A particle in a polyiamond of 24 triangles

·· ·· ·· ·· ·· ▲A ·· ·· ··
·· ▼B ▲C ▼D ▲E ▼F ▲G ▼H ··
·· ▲I ▼J ▲K ▼L ▲M ▼N ▲O ▼P
▲Q ▼R ▲S ▼T ▲U ▼V ▲W ▼X ··

These equilateral triangles of side 1 are joined along their common edges. Bound the lowest eigenvalue λ₁ of the continuum −∇² with hard walls. Where is the particle?

Bounds are rounded outwards (lower ones down, upper ones up), and the tabulated levels μ are rounded down. Gaps come from the printed bounds.

The area is 6√3, so Faber–Krahn gives λ₁ ≥ 1.748. Along the three lattice directions, chord lengths ℓ are at most (4, 4, 3) in E, F, K, L and T; (4, 3, 3) in C, D, G, J, M, N, U and V; (4, 4, 2) in S. Each chord costs at least π²/ℓ², |∇ψ|² is 2/3 of the three squared derivatives' sum, and no triangle, listed or not, has a smaller Σ1/ℓ² than the first, so λ₁ ≥ (2π²/3)(1/16 + 1/16 + 1/9) ≥ 1.553.

Crouzeix–Raviart functions are linear on each triangle and match only at edge midpoints. Their lowest level μ obeys μu = 16u − 4s, where s sums u over the other edges of an edge's two triangles. By Collatz–Wielandt, the largest s/u for any positive u on the 28 inner edges bounds μ from below:

edge | u | s | s/u ≤
AF | 34 | 64 + 56 = 120 | 3.530
BC | 24 | 35 + 47 = 82 | 3.417
CD | 35 | 24 + 47 + 52 = 123 | 3.515
CJ | 47 | 24 + 35 + 39 + 68 = 166 | 3.532
DE | 52 | 35 + 64 + 84 = 183 | 3.520
EF | 64 | 34 + 52 + 84 + 56 = 226 | 3.532
EL | 84 | 52 + 64 + 88 + 92 = 296 | 3.524
FG | 56 | 34 + 64 + 35 + 65 = 198 | 3.536
GH | 35 | 56 + 65 = 121 | 3.458
GN | 65 | 56 + 35 + 81 + 56 = 228 | 3.508
IJ | 39 | 47 + 21 + 68 = 136 | 3.488
IR | 21 | 39 + 12 + 20 = 71 | 3.381
JK | 68 | 47 + 39 + 88 + 66 = 240 | 3.530
KL | 88 | 84 + 68 + 66 + 92 = 310 | 3.523
KT | 66 | 68 + 88 + 36 + 41 = 233 | 3.531
LM | 92 | 84 + 88 + 81 + 72 = 325 | 3.533
MN | 81 | 65 + 92 + 72 + 56 = 285 | 3.519
MV | 72 | 92 + 81 + 43 + 38 = 254 | 3.528
NO | 56 | 65 + 81 + 24 + 28 = 198 | 3.536
OP | 24 | 56 + 28 = 84 | 3.500
OX | 28 | 56 + 24 + 19 = 99 | 3.536
QR | 12 | 21 + 20 = 41 | 3.417
RS | 20 | 21 + 12 + 36 = 69 | 3.450
ST | 36 | 66 + 20 + 41 = 127 | 3.528
TU | 41 | 66 + 36 + 43 = 145 | 3.537
UV | 43 | 72 + 41 + 38 = 151 | 3.512
VW | 38 | 72 + 43 + 19 = 134 | 3.527
WX | 19 | 28 + 38 = 66 | 3.474

So μ ≥ 16 − 4×145/41 = 76/41, from TU. Liu's bound 1/λ₁ ≤ 1/μ + (0.1893h)² allows for what such functions miss on triangles of side h. With h = 1 it gives λ₁ ≥ 1.738. From above, take a continuous piecewise linear ψ with these values on the lattice with h = 1/2, where dots lie on the wall:

                         ·
                       ·   ·
     ·   ·   ·   ·   ·   4   ·   ·   ·
       ·   3   7  10  11   9   4   ·
         ·  10  15  18  16  10   ·   ·   ·
       ·   8  15  20  20  16   9   3   ·
     ·   5  11  16  18  16  12   5   ·
   ·   2   5   8  10  10   8   5   ·
 ·   ·   ·   ·   ·   ·   ·   ·   ·

With Σψ² = 4365 and Σψψ′ = 11292 over neighbouring pairs, λ₁ ≤ 32(13095 − 11292)/(13095 + 11292) ≤ 2.366. On finer meshes, the same two methods give:

h | edges | μ | lower | upper | gap/upper | time
1/2 | 128 | 2.106 | 2.067 | 2.358 | 12% | 9 ms
1/4 | 544 | 2.1697 | 2.159 | 2.253 | 4.2% | 20 ms
1/8 | 2240 | 2.1917 | 2.189 | 2.221 | 1.4% | 40 ms
1/16 | 9088 | 2.1998 | 2.199 | 2.211 | 0.54% | 0.4 s (also bounding λ₂ to λ₅)

Given λ₂ ≥ 4.57 from the last mesh, Lehmann–Goerisch with 1785 quartic functions narrows this to 2.204733 ≤ λ₁ ≤ 2.204774.

From the largest down, the probabilities in the best trial state, and in brackets those of the Crouzeix–Raviart eigenvector at h = 1 (both uncertified), are L 16.6% (15.1%), M 14.0% (13.1%), K 12.8% (10.7%), E 8.4% (8.9%), N 7.3% (8.9%), V 6.4% (5.5%), T 6.0% (4.7%), J 5.7% (5.2%), F 3.6% (5.4%), G 3.6% (5.4%), U 2.9% (2.3%), C 2.5% (2.5%) and the other twelve together 10.2% (12.3%).